The hyperfine ground state of a manganese ion with 15 nuclei

A spin 5/2, S₁, has H = Σ A S₁·I (model values, MHz) with 1 × ⁵⁵Mn (I = 5/2, A = 30), 12 × ¹⁹F (I = 1/2, A = 20) and 2 × ¹⁴N (I = 1, A = 3). Bound the lowest energy E₀.

Bounds are rounded outwards (lower ones down, upper ones up), term by term in the sums for δ. Errors come from the printed bounds.

E₀ is at least the sum of the minima of H's parts, and for spins a ≤ b a dot product lies between −a(b+1) and ab. Nucleus by nucleus, E₀ ≥ −30×(5/2)×(5/2 + 1) − 12×20×(1/2)×(5/2 + 1) − 2×3×1×(5/2 + 1) = −703.5.

Call the groups' total spins S₂ to S₄. A star of bonds has no sign problem, so by Perron–Frobenius the ground state has each at its largest size, K = 5/2 for S₂, 12×1/2 = 6 for S₃ and 2×1 = 2 for S₄. Lieb–Mattis gives its total spin, S = |5/2 + 6 + 2 − 5/2| = 8. The collinear state gives E₀ ≤ −(5/2)×(30×5/2 + 20×6 + 3×2) = −502.5, and group by group E₀ ≥ −30×(5/2)×(5/2 + 1) − 20×(5/2)×(6 + 1) − 3×2×(5/2 + 1) = −633.5.

Slice the couplings into nested layers, each with one coupling to a sum of spins S(…):
  10 S₁·S₂ ≥ −10×(5/2)×(5/2 + 1) = −87.5
  17 S₁·S(2,3) ≥ −17×(5/2)×(17/2 + 1) = −403.75
  3 S₁·S(2,3,4) ≥ −3×(5/2)×(21/2 + 1) = −86.25
So E₀ ≥ −577.5.

Split S₁ into 5 spins 1/2, and minimize each alone. For spin 1/2 and A > 0 the ground state has every group up and the central spin down, mixed with single flip-flops. Its energy is −ΣAK/2 − δ, where the secular equation reads δ = Σ A²K/(2ΣAK + 2δ − A). Here 2ΣAK = 402 and A²K = 30²×5/2 = 2250, 20²×6 = 2400, 3²×2 = 18. The right side falls with δ, so upper and lower bounds alternate, starting from half the largest A:
  δ ≤ 15 gives δ ≥ 2250/402 + 2400/412 + 18/429 ≥ 5.59 + 5.82 + 0.04 = 11.45
  δ ≥ 11.45 gives δ ≤ 2250/394.9 + 2400/404.9 + 18/421.9 ≤ 5.7 + 5.93 + 0.05 = 11.68
  δ ≤ 11.68 gives δ ≥ 2250/395.36 + 2400/405.36 + 18/422.36 ≥ 5.691 + 5.92 + 0.042 = 11.653
  δ ≥ 11.653 gives δ ≤ 2250/395.306 + 2400/405.306 + 18/422.306 ≤ 5.692 + 5.922 + 0.043 = 11.657
So E₀ ≥ −5×(402/4 + 11.657) = −560.785.

From above, couple spins of sizes a and b to c (a ⊗ b → c), step by step. In a coupled state Sᵢ acts as gᵢS(X) (projection theorem), with g = 1 at first. Joining X to Y adds the energy G times the product S(X)·S(Y), where G = Σ A gᵢgⱼ over the bonds between them:
  Align S(2,3) to 17/2: g = 5/17 for spin 5/2 and 12/17 for spin 6.
  S₁ with S(2,3), 5/2 ⊗ 17/2 → 6: product (42 − 8.75 − 80.75)/2 = −23.75, G = 30×(5/17) + 20×(12/17) = 390/17, energy −18525/34; g scales by (8.75 − 23.75)/42 = −5/14 and 19/14.
  S(1,2,3) with S₄, 6 ⊗ 2 → 8: product (72 − 42 − 6)/2 = 12, G = 3×(−5/14) = −15/14, energy −90/7.
So E₀ ≤ −18525/34 − 90/7 < −557.71, with S = 8.

Diagonalizing 55 states certifies −559.79 ≤ E₀ ≤ −559.78 MHz. Measured from the upper end, and relative to the 57.28 that it gains below the collinear state, the errors are 251% for nuclei, 129% for groups, 31% for layers, 1.8% for δ and 3.6% for the coupled state. At total Sᶻ = 8, ⟨Sᶻ⟩ ≈ −2.160 for S₁, 2.351 for S₂, 5.811 for S₃ and 1.998 for S₄.